A lower bound worked in full for HSiC with Si–H at 2.5 Å, (5e, 4o)

The model geometry is linear, with these bond lengths in Å: Si–C 1.70; Si–H 1.46. From there Si–H is set to 2.5 Å, the pieces moving rigidly. H is the Coulomb Hamiltonian of 5 electrons in the 4 natural orbitals of a ²B₂ CASSCF/cc-pVDZ solution, with 8 inner orbitals (6 a₁, 1 b₁, 1 b₂) kept full.

Orbitals (C2v labels; main atomic weights):
1 (b₁): π(Si–C); C 2p 56%, Si 3p 43%
2 (a₁): σ(Si–C, Si–H); H 1s 47%, C 2p 34%
3 (b₂): π(Si–C); C 2p 75%, Si 3p 23%
4 (a₁): σ*(Si–H); H 1s 47%, C 2p 38%

With E_pq = Σ_σ a†_pσ a_qσ, and leaving out the constant energy of the nuclei and inner orbitals, H = Σ h_pq E_pq + ½ Σ (pq|rs)(E_pq E_rs − δ_qr E_ps). The integrals below, rounded to whole millihartrees (mEh), define this finite model, whose lower bounds say nothing about the continuum. Those not related to them by permutation symmetry are zero.
h₁₁ = −1628, h₂₂ = −1465, h₃₃ = −1717, h₄₄ = −1391, h₂₄ = 356
(11|11) = 391, (22|22) = 354, (33|33) = 461, (44|44) = 360, (11|22) = 269, (11|33) = 381, (11|44) = 273, (22|33) = 289, (22|44) = 355, (33|44) = 292
(12|12) = 12, (13|13) = 18, (14|14) = 10, (23|23) = 16, (24|24) = 213, (34|34) = 12
(11|24) = −114, (12|14) = −8, (22|24) = 10, (23|34) = −13, (24|33) = −145, (24|44) = 13

Enclose its lowest doublet energy E by a trial state and a certificate short enough to check.

Energy bounds are rounded outwards (lower ones down, upper ones up), and floors on eigenvalues and the certificate's constant are rounded down. Gaps come from the printed energies.

The determinant Φ with occupations |2210⟩ has E₀ = 2h₁₁ + 2h₂₂ + h₃₃ + (11|11) + (22|22) + 4(11|22) + 2(11|33) + 2(22|33) − 2(12|12) − (13|13) − (23|23) = −4800. These orthogonal functions have its spin:
E₄₂²Φ/2, with coupling to Φ (24|24) = 213, lies −2h₂₂ + 2h₄₄ − (22|22) + (44|44) − 4(11|22) + 4(11|44) − 2(22|33) + 2(33|44) + 2(12|12) − 2(14|14) + (23|23) − (34|34) = 184 above it
E₃₂E₄₃Φ, with squared norm 2 and coupling to Φ −h₂₄ − 2(11|24) + (12|14) − (22|24) + 2(23|34) − (24|33) = −27
On Φ and these, H − E₀ has the lower triangle [0; 213, 184; −27, 9, 15]. The coefficients 1, −0.66, 0.11 give E ≤ −4800 − 208.0749/1.4598 ≤ −4942.53. Full CI, which is numerically exact, gives E ≤ −4949.034, so the correlation energy E₀ − E is 149.034 mEh.

On 5 electrons, H is a sum over pairs of K = (h + h′)/4 + v, where h and h′ act on the pair's two electrons and v is their repulsion. A doublet has on average 4 singlet and 6 triplet pairs. Each costs at least K's lowest eigenvalue for its spin (the D condition). The normalized pair 11 has 2×(−1628)/4 + 391 = −423.0, and 12 has (−1628 − 1465)/4 + 269 ± 12. Here are K's blocks, as rounded lower triangles, each with a floor on its eigenvalues that was proved by exact elimination.
Singlet 11, 22, 24, 33, 44: [−423.0; 12.0, −378.5; −11.3, 140.0, −146.0; 18.0, 16.0, −18.4, −397.5; 10.0, 213.0, 144.2, 12.0, −335.5] ≥ −571.4
Singlet 12, 14: [−492.3; −33.0, −471.8] ≥ −516.7
Singlet 13: at least −437.3
Singlet 23, 34: [−490.5; −69.0, −473.0] ≥ −551.4
Triplet 12, 14: [−516.3; −17.0, −491.8] ≥ −525.1
Triplet 13: at least −473.3
Triplet 23, 34: [−522.5; 43.0, −497.0] ≥ −554.7
Triplet 24: −572.0
So E ≥ −4×571.4 − 6×572.0 = −5717.6, a gap of 516% of the correlation energy.

Holes give the Q condition. The full shell has the Fock elements F₁₁ = −1628 + 391 + 2×269 − 12 + 2×381 − 18 + 2×273 − 10 = 569, F₂₂ = −1465 + 354 + 2×269 − 12 + 2×289 − 16 + 2×355 − 213 = 474, F₃₃ = −1717 + 461 + 2×381 − 18 + 2×289 − 16 + 2×292 − 12 = 622, F₄₄ = −1391 + 360 + 2×273 − 10 + 2×355 − 213 + 2×292 − 12 = 574 and F₂₄ = −118, and the energy tr(h + F) = −3962. Its 3 holes have −F for h and the same repulsion, and form 1.5 singlet and 1.5 triplet pairs.
Singlet 11, 22, 24, 33, 44: [−178.0; 12.0, −120.0; −11.3, 97.6, 44.0; 18.0, 16.0, −18.4, −161.0; 10.0, 213.0, 101.8, 12.0, −214.0] ≥ −386.0
Singlet 12, 14: [−240.5; −63.0, −288.5] ≥ −332.0
Singlet 13: −196.5
Singlet 23, 34: [−243.0; −99.0, −294.0] ≥ −370.8
Triplet 12, 14: [−264.5; −47.0, −308.5] ≥ −338.4
Triplet 13: −232.5
Triplet 23, 34: [−275.0; 73.0, −318.0] ≥ −372.7
Triplet 24: −382.0
So E ≥ −3962 − 1.5×386.0 − 1.5×382.0 = −5114.0, a gap of 111%.

Subtracting squares first does better. Let γ_pq = ⟨E_pq⟩ and Γ_pq,rs = Σ_στ ⟨a†_pσ a†_qτ a_sτ a_rσ⟩ = Γ_qp,sr = Γ_rs,pq in a real state, so that ⟨H⟩ = Σ h_pq γ_pq + ½ Σ (pr|qs) Γ_pq,rs. ‖B‖² is ⟨B†B⟩ summed over any spin components, and P†_pq = a†_p↑a†_q↓ + a†_q↑a†_p↓ (one term if p = q).
s₁ = ‖P†₂₄ + 0.91P†₂₂ + 0.61P†₄₄‖² = 3.2002 − 1.8281γ₂₂ − 1.3721γ₄₄ − 3.04γ₂₄ + 0.41405Γ₂₂,₂₂ + Γ₂₄,₂₄ + Γ₂₄,₄₂ + 0.18605Γ₄₄,₄₄ + 1.82Γ₂₂,₂₄ + 0.5551Γ₂₂,₄₄ + 1.22Γ₂₄,₄₄
s₂ = ‖E₂₄ + 0.63E₄₂ − 0.46E₃₃ + 0.41E₁₁‖² = 0.1681γ₁₁ + 0.3969γ₂₂ + 0.2116γ₃₃ + γ₄₄ + 0.1681Γ₁₁,₁₁ − 0.3772Γ₁₃,₁₃ + 1.3969Γ₂₄,₄₂ + 0.2116Γ₃₃,₃₃ + 1.3366Γ₁₂,₁₄ + 1.26Γ₂₂,₄₄ − 1.4996Γ₂₃,₄₃
s₃ = ‖P†₂₄ − 0.73P†₂₂ − 0.54P†₄₄‖² = 2.8245 − 1.5329γ₂₂ − 1.2916γ₄₄ + 2.54γ₂₄ + 0.26645Γ₂₂,₂₂ + Γ₂₄,₂₄ + Γ₂₄,₄₂ + 0.1458Γ₄₄,₄₄ − 1.46Γ₂₂,₂₄ + 0.3942Γ₂₂,₄₄ − 1.08Γ₂₄,₄₄
s₄ = ‖P†₂₃ − 0.84P†₃₄‖² = 3.4112 − γ₂₂ − 1.7056γ₃₃ − 0.7056γ₄₄ + 1.68γ₂₄ + Γ₂₃,₂₃ + Γ₂₃,₃₂ + 0.7056Γ₃₄,₃₄ + 0.7056Γ₃₄,₄₃ − 1.68Γ₂₃,₃₄ − 1.68Γ₂₃,₄₃
s₅ = ‖P†₂₂ + 0.72P†₄₄ + 0.21P†₃₃‖² = 1.5625 − γ₂₂ − 0.0441γ₃₃ − 0.5184γ₄₄ + 0.5Γ₂₂,₂₂ + 0.02205Γ₃₃,₃₃ + 0.2592Γ₄₄,₄₄ + 0.21Γ₂₂,₃₃ + 0.72Γ₂₂,₄₄ + 0.1512Γ₃₃,₄₄
s₆ = ‖P†₁₃‖² = 2 − γ₁₁ − γ₃₃ + Γ₁₃,₁₃ + Γ₁₃,₃₁
s₇ = ‖E₃₃ − 0.61E₁₁ + 0.5E₂₄ + 0.32E₄₂‖² = 0.3721γ₁₁ + 0.1024γ₂₂ + γ₃₃ + 0.25γ₄₄ + 0.3721Γ₁₁,₁₁ − 1.22Γ₁₃,₁₃ + 0.3524Γ₂₄,₄₂ + Γ₃₃,₃₃ − 1.0004Γ₁₂,₁₄ + 0.32Γ₂₂,₄₄ + 1.64Γ₂₃,₄₃
s₈ = ‖P†₃₃ − 0.18P†₂₂ − 0.04P†₄₄‖² = 1.034 − 0.0324γ₂₂ − γ₃₃ − 0.0016γ₄₄ + 0.0162Γ₂₂,₂₂ + 0.5Γ₃₃,₃₃ + 0.0008Γ₄₄,₄₄ − 0.18Γ₂₂,₃₃ + 0.0072Γ₂₂,₄₄ − 0.04Γ₃₃,₄₄
s₉ = ‖P†₁₂ − 0.88P†₁₄‖² = 3.5488 − 1.7744γ₁₁ − γ₂₂ − 0.7744γ₄₄ + 1.76γ₂₄ + Γ₁₂,₁₂ + Γ₁₂,₂₁ + 0.7744Γ₁₄,₁₄ + 0.7744Γ₁₄,₄₁ − 1.76Γ₁₂,₁₄ − 1.76Γ₁₂,₄₁
s₁₀ = ‖P†₁₄ + 0.88P†₁₂‖² = 3.5488 − 1.7744γ₁₁ − 0.7744γ₂₂ − γ₄₄ − 1.76γ₂₄ + 0.7744Γ₁₂,₁₂ + 0.7744Γ₁₂,₂₁ + Γ₁₄,₁₄ + Γ₁₄,₄₁ + 1.76Γ₁₂,₁₄ + 1.76Γ₁₂,₄₁

In ⟨H⟩ − 109s₁ − 24s₂ − 18s₃ − 15.2s₄ − 45s₅ − 17.3s₆ − 5s₇ − 22s₈ − 10.3s₉ − 0.3s₁₀, these coefficients change:
constant: −3.2002×109 − 2.8245×18 − 3.4112×15.2 − 1.5625×45 − 2×17.3 − 1.034×22 − 3.5488×10.3 − 3.5488×0.3 ≥ −616.8
γ₁₁: −1628 − 0.1681×24 + 17.3 − 0.3721×5 + 1.7744×10.3 + 1.7744×0.3 ≈ −1597.79
γ₂₂: −1465 + 1.8281×109 − 0.3969×24 + 1.5329×18 + 15.2 + 45 − 0.1024×5 + 0.0324×22 + 10.3 + 0.7744×0.3 ≈ −1176.74
γ₃₃: −1717 − 0.2116×24 + 1.7056×15.2 + 0.0441×45 + 17.3 − 5 + 22 ≈ −1659.87
γ₄₄: −1391 + 1.3721×109 − 24 + 1.2916×18 + 0.7056×15.2 + 0.5184×45 − 0.25×5 + 0.0016×22 + 0.7744×10.3 + 0.3 ≈ −1201.08
γ₂₄: 712 + 3.04×109 − 2.54×18 − 1.68×15.2 − 1.76×10.3 + 1.76×0.3 ≈ 954.5
Γ₁₁,₁₁: 195.5 − 0.1681×24 − 0.3721×5 ≈ 189.61
Γ₁₂,₁₂: 269 − 10.3 − 0.7744×0.3 ≈ 258.47
Γ₁₂,₂₁: 12 − 10.3 − 0.7744×0.3 ≈ 1.47
Γ₁₃,₁₃: 381 + 0.3772×24 − 17.3 + 1.22×5 ≈ 378.85
Γ₁₃,₃₁: 18 − 17.3 = 0.7
Γ₁₄,₁₄: 273 − 0.7744×10.3 − 0.3 ≈ 264.72
Γ₁₄,₄₁: 10 − 0.7744×10.3 − 0.3 ≈ 1.72
Γ₂₂,₂₂: 177 − 0.41405×109 − 0.26645×18 − 0.5×45 − 0.0162×22 ≈ 104.22
Γ₂₃,₂₃: 289 − 15.2 = 273.8
Γ₂₃,₃₂: 16 − 15.2 = 0.8
Γ₂₄,₂₄: 355 − 109 − 18 = 228
Γ₂₄,₄₂: 213 − 109 − 1.3969×24 − 18 − 0.3524×5 ≈ 50.71
Γ₃₃,₃₃: 230.5 − 0.2116×24 − 0.02205×45 − 5 − 0.5×22 ≈ 208.43
Γ₃₄,₃₄: 292 − 0.7056×15.2 ≈ 281.27
Γ₃₄,₄₃: 12 − 0.7056×15.2 ≈ 1.27
Γ₄₄,₄₄: 180 − 0.18605×109 − 0.1458×18 − 0.2592×45 − 0.0008×22 ≈ 145.41
Γ₁₂,₁₄: −228 − 1.3366×24 + 1.0004×5 + 1.76×10.3 − 1.76×0.3 ≈ −237.48
Γ₁₂,₄₁: −16 + 1.76×10.3 − 1.76×0.3 = 1.6
Γ₂₂,₂₄: 20 − 1.82×109 + 1.46×18 = −152.1
Γ₂₂,₃₃: 16 − 0.21×45 + 0.18×22 = 10.51
Γ₂₂,₄₄: 213 − 0.5551×109 − 1.26×24 − 0.3942×18 − 0.72×45 − 0.32×5 − 0.0072×22 ≈ 81
Γ₂₃,₃₄: −26 + 1.68×15.2 ≈ −0.46
Γ₂₃,₄₃: −290 + 1.4996×24 + 1.68×15.2 − 1.64×5 ≈ −236.67
Γ₂₄,₄₄: 26 − 1.22×109 + 1.08×18 = −87.54
Γ₃₃,₄₄: 12 − 0.1512×45 + 0.04×22 ≈ 6.08
Sharing each, unrounded, among its equal moments gives new integrals, and a new K.
Singlet 11, 22, 24, 33, 44: [−419.68; 12.00, −379.94; −11.31, 61.18, −315.74; 18.00, 10.51, −18.38, −413.08; 10.00, 81.00, 106.83, 6.08, −309.71] ≥ −434.93
Singlet 12, 14: [−433.70; 1.37, −433.27] ≥ −434.88
Singlet 13: at least −434.87
Singlet 23, 34: [−434.55; 0.74, −432.69] ≥ −434.82
Triplet 12, 14: [−436.63; −0.23, −436.72] ≥ −436.91
Triplet 13: at least −436.27
Triplet 23, 34: [−436.15; −1.21, −435.24] ≥ −436.99
Triplet 24: at least −417.17
So E ≥ −616.8 − 4×434.93 − 6×436.99 = −4978.46, a gap of 20%, and with the short trial state −4978.46 ≤ E ≤ −4942.53.

What each square buys, with the weights optimized afresh each time:
square | E ≥ with those up to it | E ≥ with all but it
s₁ | −5240 | −5366
s₂ | −5156 | −5068.7
s₃ | −5058.8 | −5006.0
s₄ | −5036.1 | −5012.9
s₅ | −5028.7 | −5011.8
s₆ | −5015.4 | −4991.6
s₇ | −4999.2 | −4997.0
s₈ | −4995.8 | −4997.3
s₉ | −4975.3 | −4994.8
s₁₀ | −4973.7 | −4975.3

A semidefinite program over all squares of aa, a†a† and a†a (DQG) certifies −4951.84 (a gap of 1.9%, in 0.02 s). Adding T1 and T2′, the sums of two squares of cubic operators whose three-electron terms cancel, gives −4949.035 (exact but for rounding).